Matching powers in a factorization for a sextic potential in three dimensions

(a) A particle in three dimensions has H = −∇² + V with V = r⁶ + r⁴ − 21r²/4 (ħ²/2m = 1). E₀ is its lowest energy with angular momentum ℓ = 1. Choose the factorization so as to cancel as much of V as possible. Does it give E₀ exactly?
(b) As in (a), with V = r⁶ + r⁴ − 29r²/4 and ℓ = 2.
(c) As in (a), with V = r⁶ + r⁴ − 37r²/4 and ℓ = 3.

Bounds are rounded outwards (lower ones down, upper ones up). Gaps and percentages come from the rounded numbers as printed.

(a) Writing ψ = rYf(r), with Y a spherical harmonic, makes f a radial function in 5 dimensions, with ∇²f = f″ + 4f′/r and weight r⁴.

For real W(r), integrating ‖f′ + Wf‖² by parts gives H = A†A + U, with A = d/dr + W and U = V + div W − W², where div W = W′ + 4W/r (it is enough to treat f that vanish near r = 0). As A†A ≥ 0, E₀ ≥ inf U, and a number lies under U if the difference can be written with no negative term. Take W = ar³ + br, and cancel the coefficients in U of
  r⁶: 1 − a² = 0, take a = 1
  r⁴: 1 − 2ab = 1 − 2b = 0, so b = 1/2

With W = r³ + r/2,
  div W = 7r² + 5/2 and W² = r⁶ + r⁴ + r²/4
  U = 3r²/2 + 5/2
  U − 5/2 = 3r²/2 ≥ 0
so E₀ ≥ 5/2 = 2.5, though not with equality, as U isn't constant.

It pays to cancel less. For W = 9r³/10 + 17r/20,
  div W = 63r²/10 + 17/4 and W² = 81r⁶/100 + 153r⁴/100 + 289r²/400
  U = 19r⁶/100 − 53r⁴/100 + 131r²/400 + 17/4
  U − 67/16 = 19r⁶/100 − 53r⁴/100 + 131r²/400 + 1/16 = (19/100)r²(r² − 3/2)² + (1/25)(r² − 5/4)² ≥ 0
so E₀ ≥ 67/16 > 4.187.

Upper bound. The mean energy of any trial state is at least E₀. The state f = e^(−ar²/2) has ⟨rⁿ⁺²⟩/⟨rⁿ⟩ = (n + 5)/(2a), and kinetic energy 5a/2. So ⟨H⟩ = 5a/2 + 315/(8a³) + 35/(4a²) − 105/(8a), which has a minimum near a = 2.41, and a = 5/2 gives E₀ ≤ 25/4 + 63/25 + 7/5 − 21/4 = 123/25 = 4.92.

A more flexible state does better. Take f = (1 + 3r²)φ with φ = e^(−7r²/4), so that f′/φ = 5r/2 − 21r³/2. Averaging over the normalized φ², ⟨rⁿ⁺²⟩/⟨rⁿ⟩ = (n + 5)/7, so ⟨r²⟩ = 5/7, ⟨r⁴⟩ = 5/7, ⟨r⁶⟩ = 45/49, ⟨r⁸⟩ = 495/343 and ⟨r¹⁰⟩ = 6435/2401. Then
  norm = ⟨9r⁴ + 6r² + 1⟩ = 45/7 + 30/7 + 1 = 82/7
  kinetic = ⟨441r⁶/4 − 105r⁴/2 + 25r²/4⟩ = 405/4 − 75/2 + 125/28 = 955/14
  potential = ⟨9r¹⁰ + 15r⁸ − 161r⁶/4 − 61r⁴/2 − 21r²/4⟩ = 57915/2401 + 7425/343 − 1035/28 − 305/14 − 15/4 = −80345/4802
and E₀ ≤ (955/14 − 80345/4802)/(82/7) = 61805/14063 < 4.395.

So 4.187 ≤ E₀ ≤ 4.395, a gap of 2.8% of the height above the bottom of the well (7.54). Numerically (uncertified) E₀ ≈ 4.2854. On the same scale the lower bounds 2.500 and 4.187 miss it by 24% and 1.3%, and the upper bounds 4.920 and 4.395 by 8.4% and 1.5%.

(b) Writing ψ = r²Yf(r), with Y a spherical harmonic, makes f a radial function in 7 dimensions, with ∇²f = f″ + 6f′/r and weight r⁶.

For real W(r), integrating ‖f′ + Wf‖² by parts gives H = A†A + U, with A = d/dr + W and U = V + div W − W², where div W = W′ + 6W/r (it is enough to treat f that vanish near r = 0). Take W = ar³ + br, and cancel the coefficients in U of
  r⁶: 1 − a² = 0, take a = 1
  r⁴: 1 − 2ab = 1 − 2b = 0, so b = 1/2

With W = r³ + r/2,
  div W = 9r² + 7/2 and W² = r⁶ + r⁴ + r²/4
  U = 3r²/2 + 7/2
  U − 7/2 = 3r²/2 ≥ 0
so E₀ ≥ 7/2 = 3.5, though not with equality, as U isn't constant.

It pays to cancel less. For W = 23r³/25 + 41r/50,
  div W = 207r²/25 + 287/50 and W² = 529r⁶/625 + 943r⁴/625 + 1681r²/2500
  U = 96r⁶/625 − 318r⁴/625 + 447r²/1250 + 287/50
  U − 45/8 = (96/625)r²(r² − 7/4)² + (18/625)(r² − 47/24)² + 91/20000 ≥ 0
so E₀ ≥ 45/8 > 5.62.

Upper bound. Take f = φ = r² e^(−2r²), so that f′/φ = 2/r − 4r. Averaging over the normalized φ², ⟨rⁿ⁺²⟩/⟨rⁿ⟩ = (n + 11)/8, so ⟨1/r²⟩ = 8/9, ⟨r²⟩ = 11/8, ⟨r⁴⟩ = 143/64 and ⟨r⁶⟩ = 2145/512. Then
  kinetic = ⟨16r² − 16 + 4/r²⟩ = 22 − 16 + 32/9 = 86/9
  potential = ⟨r⁶ + r⁴ − 29r²/4⟩ = 2145/512 + 143/64 − 319/32 = −1815/512
and E₀ ≤ 86/9 − 1815/512 = 27697/4608 < 6.02.

So 5.62 ≤ E₀ ≤ 6.02, a gap of 3.5% of the height above the bottom of the well (11.3). Numerically (uncertified) E₀ ≈ 5.737. On the same scale the lower bounds 3.50 and 5.62 miss it by 20% and 1.0%, and the upper by 2.5%.

(c) Writing ψ = r³Yf(r), with Y a spherical harmonic, makes f a radial function in 9 dimensions, with ∇²f = f″ + 8f′/r and weight r⁸.

For real W(r), integrating ‖f′ + Wf‖² by parts gives H = A†A + U, with A = d/dr + W and U = V + div W − W², where div W = W′ + 8W/r (it is enough to treat f that vanish near r = 0). Take W = ar³ + br, and cancel the coefficients in U of
  r⁶: 1 − a² = 0, take a = 1
  r⁴: 1 − 2ab = 1 − 2b = 0, so b = 1/2

With W = r³ + r/2,
  div W = 11r² + 9/2 and W² = r⁶ + r⁴ + r²/4
  U = 3r²/2 + 9/2
  U − 9/2 = 3r²/2 ≥ 0
so E₀ ≥ 9/2 = 4.5, though not with equality, as U isn't constant.

It pays to cancel less. For W = 14r³/15 + 4r/5,
  div W = 154r²/15 + 36/5 and W² = 196r⁶/225 + 112r⁴/75 + 16r²/25
  U = 29r⁶/225 − 37r⁴/75 + 113r²/300 + 36/5
  U − 7 = 29r⁶/225 − 37r⁴/75 + 113r²/300 + 1/5 = (29/225)r²(r² − 21/10)² + (6/125)(r² − 2)² + r²/3750 + 1/125 ≥ 0
so E₀ ≥ 7.

Upper bound. Take f = φ = r² e^(−2r²), so that f′/φ = 2/r − 4r. Averaging over the normalized φ², ⟨rⁿ⁺²⟩/⟨rⁿ⟩ = (n + 13)/8, so ⟨1/r²⟩ = 8/11, ⟨r²⟩ = 13/8, ⟨r⁴⟩ = 195/64 and ⟨r⁶⟩ = 3315/512. Then
  kinetic = ⟨16r² − 16 + 4/r²⟩ = 26 − 16 + 32/11 = 142/11
  potential = ⟨r⁶ + r⁴ − 37r²/4⟩ = 3315/512 + 195/64 − 481/32 = −2821/512
and E₀ ≤ 142/11 − 2821/512 = 41673/5632 < 7.40.

So 7.00 ≤ E₀ ≤ 7.40, a gap of 2.6% of the height above the bottom of the well (15.4). Numerically (uncertified) E₀ ≈ 7.128. On the same scale the lower bounds 4.50 and 7.00 miss it by 17% and 0.83%, and the upper by 1.8%.